Grand potential of free fermions on the stacked trellis lattice at T = 1

The infinite stacked trellis lattice has sites A and B in each cell (r₁,r₂,r₃). The bonds are A–A(1,0,0), A–A(0,0,1), A–B, A–B(−1,0,0), A–B(0,−1,0), B–B(1,0,0), B–B(0,0,1) and their translates, where a bare letter means cell 0. Spinless fermions hop with the one-particle matrix h, whose elements are −1 on every bond, with site energies 2 on A and 0 on B measured from the chemical potential. With Boltzmann's constant 1, bound W = 1/2 − T ln 2 − Ω, where Ω is the grand potential per site.

Bounds are rounded outwards (lower ones down, upper ones up), and the gaps between them come from the printed numbers.

Over h's eigenvalues ε, Ω = ⟨ε⟩/2 − T⟨ln 2cosh(ε/2T)⟩. So W is the mean of g(x) = ln cosh((1/2)√x) over the spectrum of x = h². As a sum of T ln(1 + x/ν²) over Matsubara frequencies ν, g has derivatives of alternating sign. The absolute entries of h map the site weights (3, 2) to (24, 17), at most 17/2 times as much, so x ≤ 289/4.

Summing the squares in a row of hᵏ gives the diagonal of h²ᵏ.
At A, h²: 2² + 7×1² = 11; h⁴: 11² + 2×4² + 2×3² + 15×2² + 8×1² = 239; h⁶: 38² + 2×30² + 2×26² + 21² + 2×15² + 4×9² + 12×6² + 2×4² + 32×3² + 3×2² + 12×1² = 6587.
At B, h²: 7×1² = 7; h⁴: 7² + 15×2² + 10×1² = 119; h⁶: 21² + 2×18² + 2×16² + 2×15² + 10×6² + 2×4² + 36×3² + 3×2² + 12×1² = 2791; h⁸: 119² + 2×72² + 2×64² + 60² + 2×56² + 4×52² + 4×48² + 2×34² + 4×28² + 2×27² + 2×18² + 4×16² + 30×12² + 6×8² + 22×6² + 44×4² + 2×2² + 8×1² = 77419.

For k = 0, 1, …, the moments mₖ = ⟨xᵏ⟩ begin 1, 9, 179, 4689, 140947, 4584839, 156813887, 5551545267. The means of (289/4 − x)xᵏ begin 253/4, 1885/4, 32975/4, 791333/4, 22394327/4, 697762923/4.

A Gauss, Radau or Lobatto rule replaces the spectrum by a few weighted nodes with the same moments up to order K, fixing none, one or both ends of x's range as nodes. The others are the roots of a polynomial that is orthogonal under the weight which vanishes at those ends. The rule integrates a Hermite interpolant of g, whose remainder has one sign, so rules with a node at 0 give lower bounds and the others upper bounds.
K = 1: Lobatto gives (253/289) g(0) + (36/289) g(289/4), so W ≥ 0.443.
   Gauss gives g(9), so W ≤ 0.856.
K = 2: Radau gives (98/179) g(0) + (81/179) g(179/9), so W ≥ 0.700.
   Radau gives 0.9761 g(1885/253) + 0.023911 g(289/4) ≈ 0.7173 + 0.0851, so W ≤ 0.803.
K = 3: Lobatto gives 0.50258 g(0) + 0.49197 g(6595/377) + 0.0054496 g(289/4) ≈ 0 + 0.695 + 0.019, so W ≥ 0.714.
   Gauss, from the roots of 49x² − 1539x + 5080, gives 0.7804 g(3.748) + 0.21963 g(27.660) ≈ 0.3197 + 0.4265, so W ≤ 0.747.
K = 4: Radau, from the roots of 1270x² − 53649x + 405349, gives 0.3697 g(0) + 0.5066 g(9.854) + 0.1237 g(32.39) ≈ 0 + 0.465 + 0.267, so W ≥ 0.732.
   Radau, from the roots of x² − 28.824x + 84.417, gives 0.74632 g(3.3085) + 0.2524 g(25.52) + 0.001243 g(289/4) ≈ 0.2736 + 0.4642 + 0.0044, so W ≤ 0.743.
K = 5: Lobatto, from the roots of x² − 39.867967x + 277.61974, gives 0.3498 g(0) + 0.506665 g(8.99123) + 0.1433 g(30.88) + 0.0002708 g(289/4) ≈ 0 + 0.43309 + 0.29938 + 0.00096, so W ≥ 0.7334.
   Gauss, from the roots of 299676x³ − 15779899x² + 193660437x − 323522776, gives 0.59794 g(1.9771) + 0.32195 g(15.538) + 0.080113 g(35.141) ≈ 0.13700 + 0.41757 + 0.18214, so W ≤ 0.7368.

Gaps are relative to the last row's midpoint, W ≈ 0.736, and some odd K are skipped.
K | W ≥ | W ≤ | gap/W
6 | 0.7351 | 0.7363 | 0.16%
7 | 0.73529 | 0.73568 | 0.053%
8 | 0.73549 | 0.73564 | 0.020%
10 | 0.735536 | 0.735554 | 0.0024%
12 | 0.7355415 | 0.7355439 | 0.00033%
14 | 0.73554224 | 0.73554258 | 4.6×10⁻⁵%
These rules and 14 exact moments took 0.2 s. The high-temperature series begins 9/8 − 179/192 + 521/320 − 2396099/645120 ≈ −1.893, with growing terms from the second on. Over a range of T, K = 8 gives:
T | W ≥ | W ≤
4 | 0.268077 | 0.268078
2 | 0.479068 | 0.479069
1 | 0.73549 | 0.73564
1/2 | 0.9494 | 0.9542
1/4 | 1.079 | 1.103

Now reverse the hopping's sign on the A–A(0,0,1) and A–B(0,−1,0) bonds.
At A, h²: 2² + 7×1² = 11; h⁴: 11² + 2×4² + 2×3² + 9×2² + 8×1² = 215; h⁶: 38² + 2×26² + 2×24² + 17² + 6×11² + 2×6² + 2×4² + 18×3² + 9×2² + 26×1² = 5291.
At B, h²: 7×1² = 7; h⁴: 7² + 9×2² + 10×1² = 95; h⁶: 17² + 2×16² + 2×12² + 2×11² + 2×4² + 18×3² + 9×2² + 30×1² = 1591.
The moments become 1, 9, 155, 3441, 88739, 2524439, …, first differing at m₂. With the same K for both models, it takes K = 4 to prove that this lowers Ω, by W ≥ 0.755 against the old bound, W ≤ 0.743.